Four spins coupled to three boson modes

X and Z are Pauli matrices, a string is a product of them, and a₁, a₂ and a₃ annihilate bosons. Enclose the lowest eigenvalue E₀ of
  (a) H = Z₁Z₂ − 2Z₃Z₄ − 2X₁ − 4X₂ − 4X₃ − 3X₄ + 2a₁†a₁ + (a₁ + a₁†)(Z₁ + 2Z₂ + Z₃) + 2a₂†a₂ + (a₂ + a₂†)(Z₂ + Z₄) + a₃†a₃ + (a₃ + a₃†)(2Z₃ + Z₄)
  (b) H = Z₁Z₂ + Z₃Z₄ − 2X₁ − X₂ − 4X₃ − 3X₄ + a₁†a₁ + (a₁ + a₁†)(Z₁ + 2Z₂ + 2Z₃) + a₂†a₂ + (a₂ + a₂†)(Z₂ + 2Z₄) + a₃†a₃ + (a₃ + a₃†)(Z₃ + Z₄)
  (c) H = Z₁Z₂ − Z₃Z₄ − 3X₁ − X₂ − X₃ − X₄ + 4a₁†a₁ + (a₁ + a₁†)(Z₁ + Z₂ + Z₃) + a₂†a₂ + (a₂ + a₂†)(Z₂ − Z₄) + a₃†a₃ + (a₃ + a₃†)(Z₃ + Z₄)

Bounds are rounded outwards (lower ones down, upper ones up). Percentages come from the rounded numbers as printed.

(a) A mode of frequency ω that couples to a spin operator Q has ωa†a + (a + a†)Q = ω(a + Q/ω)†(a + Q/ω) − Q²/ω. The first term is nonnegative, and is dropped. Here Q²/ω is
  (Z₁ + 2Z₂ + Z₃)²/2 = 3 + 2Z₁Z₂ + Z₁Z₃ + 2Z₂Z₃, for a₁
  (Z₂ + Z₄)²/2 = 1 + Z₂Z₄, for a₂
  (2Z₃ + Z₄)²/1 = 5 + 4Z₃Z₄, for a₃
so H ≥ −9 + K, with K = −Z₁Z₂ − 6Z₃Z₄ − 2X₁ − 4X₂ − 4X₃ − 3X₄ − Z₁Z₃ − 2Z₂Z₃ − Z₂Z₄. On any set of mutually anticommuting strings P, Σ⟨P⟩² ≤ 1, because the operator Σ⟨P⟩P has the mean Σ⟨P⟩² and squares to that same number. These inequalities can be added with weights. The weighted sets
  1 × {Z₁Z₂, X₁}
  1 × {Z₁Z₂, X₂}
  2 × {X₁, Z₁Z₃}
  4 × {X₂, Z₂Z₃}
  2 × {X₂, Z₂Z₄}
  7 × {Z₃Z₄, X₃}
  5 × {Z₃Z₄, X₄}
add up to 2⟨Z₁Z₂⟩² + 12⟨Z₃Z₄⟩² + 3⟨X₁⟩² + 7⟨X₂⟩² + 7⟨X₃⟩² + 5⟨X₄⟩² + 2⟨Z₁Z₃⟩² + 4⟨Z₂Z₃⟩² + 2⟨Z₂Z₄⟩² ≤ 22. By Cauchy–Schwarz, with each squared coupling divided by its coefficient in that sum,
  ⟨K⟩² ≤ 22·(1/2 + 36/12 + 4/3 + 16/7 + 16/7 + 9/5 + 1/2 + 4/4 + 1/2) = 30503/105,
so E₀ ≥ −26.0443.

For an upper bound, give the spins (⟨Z⟩, ⟨X⟩) = (0.8, 0.6), (0.96, 0.28), (0.96, 0.28), (0.96, 0.28), so that ⟨Q⟩ is 3.68 for a₁, 1.92 for a₂ and 2.88 for a₃. A coherent state with a = −⟨Q⟩/ω adds −⟨Q⟩²/ω, and ⟨H⟩ = 0.8·0.96 − 2·0.96·0.96 − 2·0.6 − 4·0.28 − 4·0.28 − 3·0.28 − 0.5·13.5424 − 0.5·3.6864 − 8.2944 = −22.264.

Hence −26.0443 ≤ E₀ ≤ −22.264, a gap of 17% of the trial energy's depth below the mean over all spin states with no bosons (at 0).

(b) Here Q²/ω is
  (Z₁ + 2Z₂ + 2Z₃)²/1 = 9 + 4Z₁Z₂ + 4Z₁Z₃ + 8Z₂Z₃, for a₁
  (Z₂ + 2Z₄)²/1 = 5 + 4Z₂Z₄, for a₂
  (Z₃ + Z₄)²/1 = 2 + 2Z₃Z₄, for a₃
so H ≥ −16 + K, with K = −3Z₁Z₂ − Z₃Z₄ − 2X₁ − X₂ − 4X₃ − 3X₄ − 4Z₁Z₃ − 8Z₂Z₃ − 4Z₂Z₄. The weighted sets
  3 × {Z₁Z₂, X₁}
  1 × {X₁, Z₁Z₃}
  3 × {X₃, Z₁Z₃}
  2 × {X₂, Z₂Z₃}
  6 × {X₃, Z₂Z₃}
  4 × {X₄, Z₂Z₄}
  1 × {Z₃Z₄, X₄}
add up to 3⟨Z₁Z₂⟩² + ⟨Z₃Z₄⟩² + 4⟨X₁⟩² + 2⟨X₂⟩² + 9⟨X₃⟩² + 5⟨X₄⟩² + 4⟨Z₁Z₃⟩² + 8⟨Z₂Z₃⟩² + 4⟨Z₂Z₄⟩² ≤ 20. By Cauchy–Schwarz,
  ⟨K⟩² ≤ 20·(9/3 + 1 + 4/4 + 1/2 + 16/9 + 9/5 + 16/4 + 64/8 + 16/4) = 4514/9,
so E₀ ≥ −38.3955.

For an upper bound, give the spins (⟨Z⟩, ⟨X⟩) = (−0.96, 0.28), (−1, 0), (−0.96, 0.28), (−0.96, 0.28), so that ⟨Q⟩ is −4.88 for a₁, −2.92 for a₂ and −1.92 for a₃. Then ⟨H⟩ = (−0.96)·(−1) + (−0.96)·(−0.96) − 2·0.28 − 4·0.28 − 3·0.28 − 23.8144 − 8.5264 − 3.6864 = −36.6656.

Hence −38.3955 ≤ E₀ ≤ −36.6656, a gap of 4.7% of the trial energy's depth below the mean over all spin states with no bosons (at 0).

(c) Here Q²/ω is
  (Z₁ + Z₂ + Z₃)²/4 = 3/4 + (1/2)Z₁Z₂ + (1/2)Z₁Z₃ + (1/2)Z₂Z₃, for a₁
  (Z₂ − Z₄)²/1 = 2 − 2Z₂Z₄, for a₂
  (Z₃ + Z₄)²/1 = 2 + 2Z₃Z₄, for a₃
so H ≥ −19/4 + K, with K = (1/2)Z₁Z₂ − 3Z₃Z₄ − 3X₁ − X₂ − X₃ − X₄ − (1/2)Z₁Z₃ − (1/2)Z₂Z₃ + 2Z₂Z₄. The weighted sets
  3 × {Z₁Z₂, X₁}
  3 × {X₁, Z₁Z₃}
  1 × {X₂, Z₂Z₃}
  3 × {X₂, Z₂Z₄}
  1 × {X₄, Z₂Z₄}
  4 × {Z₃Z₄, X₃}
  3 × {Z₃Z₄, X₄}
add up to 3⟨Z₁Z₂⟩² + 7⟨Z₃Z₄⟩² + 6⟨X₁⟩² + 4⟨X₂⟩² + 4⟨X₃⟩² + 4⟨X₄⟩² + 3⟨Z₁Z₃⟩² + ⟨Z₂Z₃⟩² + 4⟨Z₂Z₄⟩² ≤ 18. By Cauchy–Schwarz,
  ⟨K⟩² ≤ 18·((1/4)/3 + 9/7 + 9/6 + 1/4 + 1/4 + 1/4 + (1/4)/3 + (1/4)/1 + 4/4) = 624/7,
so E₀ ≥ −14.1916.

For an upper bound, give the spins (⟨Z⟩, ⟨X⟩) = (−0.28, 0.96), (0.96, 0.28), (−0.96, 0.28), (−1, 0), so that ⟨Q⟩ is −0.28 for a₁, 1.96 for a₂ and −1.96 for a₃. Then ⟨H⟩ = (−0.28)·0.96 − (−0.96)·(−1) − 3·0.96 − 0.28 − 0.28 − 0.25·0.0784 − 3.8416 − 3.8416 = −12.3716.

Hence −14.1916 ≤ E₀ ≤ −12.3716, a gap of 15% of the trial energy's depth below the mean over all spin states with no bosons (at 0).